How much frustration a ferromagnet on the line graph of the dice lattice survives, J = (−0.25, −1, −1, J₄)

Spins 1/2 sit on the infinite line graph of the dice lattice (a site on each of its bonds, with two sites joined if those bonds meet). Its 2D cell has six sites (A1 to A6), and A4(−1,1) is A4 shifted by (−1,1) cells. Each cell's 21 bonds form four symmetry classes:
class 1, J₁ = −0.25: A1–A4(−1,1), A1–A5(0,1), A2–A3(−1,1), A2–A6(−1,0), A3–A6(0,−1), A4–A5(1,0) (making triangles)
class 2, J₂ = −1: A1–A2, A1–A6, A2–A5, A3–A4, A3–A5, A4–A6 (making hexagons)
class 3, J₃ = −1: A1–A4, A1–A5, A2–A3, A2–A6, A3–A6, A4–A5 (making triangles)
class 4, J₄ > 0: A1–A3, A2–A4, A5–A6 (making dimers)
H = Σ J Sᵢ·Sⱼ counts each bond once, with ħ = 1. Bound J₄*, the largest J₄ at which the fully polarized state is a ground state.

Bounds are rounded outwards (lower ones down, upper ones up), and a tiny safety margin can shift even round values. Gaps and percentages come from the printed bounds.

Let p₁, p₂, p₃, p₄ average the singlet projector Π = 1/4 − S·S by class. A cell's energy exceeds the polarized state's by 1.5 p₁ + 6p₂ + 6p₃ − 3J₄p₄. Three spins obey aΠ₁₂ + bΠ₂₃ ≥ Π₁₃/(1/a + 1/b) for a, b > 0, like conductances in series. The path A1–A6–A3 spans a class-4 bond. Sharing each ferromagnetic coupling among that path's symmetry copies gives 2 to its one class-2 bond and 2 to its one class-3 bond. So J₄* ≥ 1/(1/2 + 1/2) = 1.

To test magnons of long wavelength, tilt the spins by small angles proportional to u = 0, 0, 1, 1, 1, 0 on A1, A2, A3, A4, A5, A6, growing by 0 and −1 per cell along the axes. A bond's Π is then proportional to (Δu)², and by class Σ(Δu)² is 0, 2 × 1² = 2, 4 × 1² = 4 and 3 × 1² = 3. So J₄* ≤ (2 + 4)/3 = 2.

Each of these optimized states lies below the polarized one for J₄ over its entry, by interval arithmetic.
state | J₄* ≤
two magnons over 3000 nearby relative positions, with Bloch phases (0°, 0°) per cell | 1.709
three magnons over 9000 nearby relative positions, with Bloch phases (0°, 0°) per cell | 1.235
four magnons over 12000 nearby relative positions, with Bloch phases (0°, 0°) per cell | 1.269
one 12-site cluster, repeated by (1,0) (1,−2), with p₄ = 1.00 | 1.124
one 12-site cluster joined by four 3-site gates, repeated by (1,0) (1,−2), with p₄ = 1.00 | 1.124

Spread the coefficients of 1.5 p₁ + 6p₂ + 6p₃ − 3J₄p₄ over a cluster to make an operator W, perhaps with added terms whose weights cancel over equivalent places. If W ≥ 0, then summing its symmetry copies shows that no state lies below the polarized one, so J₄* ≥ J₄. Here are six of 50 clusters tried with tuned weights, each the best trade-off of bound and simplicity in its size range, except V, picked as a weaker contrast:
I, a class-2 bond with four of its eight neighbours: A1, A2, A3, A4, A3(−1,1), A4(−1,1)
II, a class-3 bond with six of its eight neighbours: A1, A4, A2, A3, A5(1,0), A5(0,1), A1(1,−1), A4(−1,1)
III, A1 with its seven neighbours and two further sites: A1, A3, A2, A6, A4, A5, A5(0,1), A4(−1,1), A3(0,1), A3(−1,1)
IV, a class-3 triangle with its nine neighbours: A1, A4, A5, A2, A3, A6, A1(0,−1), A4(−1,0), A5(1,0), A5(0,1), A1(1,−1), A4(−1,1)
V, a square with eight of its ten neighbours: A1, A6, A3(0,1), A5(0,1), A2, A4, A2(0,1), A4(0,1), A3, A5, A1(0,1), A6(0,1)
VI, a tetrahedron with its ten neighbours: A1, A3, A5, A6, A2, A4, A1(0,−1), A3(0,1), A5(0,1), A6(0,−1), A2(1,0), A4(−1,0), A2(1,−1), A4(−1,1)
The table has the best J₄ at which a search by Newton's method certified each, to 0.001, with the number of free weights in brackets.
cluster | sites | equal weights | tuned weights | added pair terms | added four-site terms | gap relative to 1.124 | seconds
I | 6 | 0.899 | 1.089 (2) | none free | none free | 3.1% | 0.4
II | 8 | 1.070 | 1.102 (3) | 1.102 (4) | 1.102 (5) | 2.0% | 1
III | 10 | 0.942 | 1.103 (9) | 1.103 (15) | not run | 1.9% | 2
IV | 12 | 1.071 | 1.103 (2) | none free | not run | 1.9% | 2
V | 12 | 1.078 | 1.090 (6) | none free | not run | 3.0% | 2
VI | 14 | 0.930 | 1.104 (6) | 1.104 (13) | not run | 1.8% | 20

At J₄ = 1.1, number the sites of II from 1 to 8 and share out these weights evenly:
Π, class 1, total 1.5: 0.8 over 1–6, 2–5; 0.79 over 1–8, 2–7; −0.09 over 5–7, 6–8
Π, class 2, total 6: 6 over 1–3, 2–4
Π, class 3, total 6: 2.89 over 1–2; 3.11 over 3–4
Π, class 4, total −3.3: −3.3 over 1–4, 2–3
Interval Cholesky factorization proves W ≥ 0.0074 outside the polarized multiplet, where it vanishes, so J₄* ≥ 1.1. The table's 1.102 comes from a separate certificate at that J₄, with the weights tuned to seven decimals.

The best lower bound is the table's entry for VI with tuned weights, whose certificate isn't printed. So 1.104 ≤ J₄* ≤ 1.124. Cluster VI closes 84% of the distance from 1 to 1.124. The softest single magnon found would put the threshold at 2.000, which the state of one 12-site cluster proves too high by at least 0.876.